The transverse-field Ising model on a 10-site fragment of the honeycomb lattice, at Γ = 1.5

With Pauli matrices on 10 sites, H = C − Γ Σ Xᵢ and C = Σ J ZᵢZⱼ over 10 bonds:
J = −1 on 1–3, 2–3, 2–5, 3–6, 4–5, 4–7, 5–8, 7–9, 8–10, 9–10
Bound the lowest energy E₀.

Bounds are rounded outwards (lower ones down, upper ones up), and the values g(b) are rounded down before they are summed. Errors come from the printed bounds.

C is least, −10, in 2 configurations, such as all up. So −10 − 10×1.5 = −25 ≤ E₀ ≤ −15, the energy with every X = 1. Give each site half of its bonds' energy, of size at most ½Σ|J|. Xᵢ anticommutes with that, so E₀ ≥ −2×√(1.5² + 0.5²) − 6×√(1.5² + 1²) − 2×√(1.5² + 1.5²) ≥ −18.222.

No off-diagonal element is positive, so E₀ ≥ min Hψ/ψ over configurations, for any ψ > 0 (Barta). Take ψ = r^(C/2) with r = 0.736. If flipping site i raises C by 2bᵢ, then Hψ/ψ = Σ g(bᵢ) with g(b) = −b/2 − 1.5×0.736ᵇ, which is at least −2.099 at b = 3, −1.813 at 2, −1.604 at 1, −1.5 at 0, −1.539 at −1, −1.77 at −2, −2.263 at −3. The worst configuration at each value of C:
C | configurations | down spins of the worst | Hψ/ψ
−10 | 2 | {} | 2g(3) + 6g(2) + 2g(1) ≥ −18.284
−8 | 8 | {1} | g(3) + 6g(2) + 2g(1) + g(−1) ≥ −17.724
−6 | 42 | {7} | 2g(3) + 3g(2) + 2g(1) + 2g(0) + g(−2) ≥ −17.615
−4 | 128 | {3} | g(3) + 5g(2) + g(0) + 2g(−1) + g(−3) ≥ −18.005
−2 | 212 | {1,2,6} | 5g(2) + g(1) + 2g(−1) + g(−2) + g(−3) ≥ −17.78
0 | 240 | {5,7} | g(3) + g(2) + 2g(1) + 3g(0) + 2g(−2) + g(−3) ≥ −17.423
2 | 212 | {3,5} | 3g(2) + 2g(0) + 2g(−1) + g(−2) + 2g(−3) ≥ −17.813
4 | 128 | {1,2,3,4,6,8,9} | g(3) + 2g(1) + g(0) + 5g(−2) + g(−3) ≥ −17.92
6 | 42 | {3,5,7} | g(2) + 2g(0) + 2g(−1) + 3g(−2) + 2g(−3) ≥ −17.727
8 | 8 | {1,2,4,8,9} | g(1) + 2g(−1) + 6g(−2) + g(−3) ≥ −17.565
10 | 2 | {1,2,4,6,8,9} | 2g(−1) + 6g(−2) + 2g(−3) ≥ −18.224
So Barta's bound is E₀ ≥ −18.284.

The eigenvector certifies −16.77037 ≤ E₀ ≤ −16.77036. It has mean X ≈ 0.86, and weight ≈ 0.069 on the 2 minima of C. Optimized Barta and Rayleigh bounds, with sizes counted after symmetry, and errors from that upper end relative to the 1.77036 that it gains below −15:
  log ψ ∝ C (1 parameter): −18.267 (85%) and −16.687 (4.7%)
  a weight per bond (6 parameters): −18.207 (81%) and −16.688 (4.7%)
  + ZᵢZⱼ at distance 2 (14 parameters, 0.1 s): −17.185 (23%) and −16.759 (0.64%)
  + all ZᵢZⱼ (25 parameters, 0.1 s): −16.958 (11%) and −16.7686 (0.099%)
  + any function of each bᵢ (27 parameters, 0.1 s): −16.891 (6.8%) and −16.7692 (0.066%)
Minimizing ⟨H⟩ subject only to ⟨O†O⟩ ≥ 0 needs no enumeration. It gives −16.926 (8.8%; 82 moments) with O spanned by 1 and single Paulis, −16.926 (8.8%; 133 moments) with bond ZZ too and −16.782 (0.66%; 588 moments, 0.3 s) with all bond strings.

The two simple lower bounds at other fields, each retuned:
Γ | anticommutation ≥ | r | Barta ≥ | E₀ ≤
0.25 | −10.35 | 0.384 | −10.45 | −10.17
1 | −14.33 | 0.652 | −14.41 | −12.92
3 | −31.77 | 0.8497 | −31.78 | −30.84
10 | −100.55 | 0.9513 | −100.56 | −100.25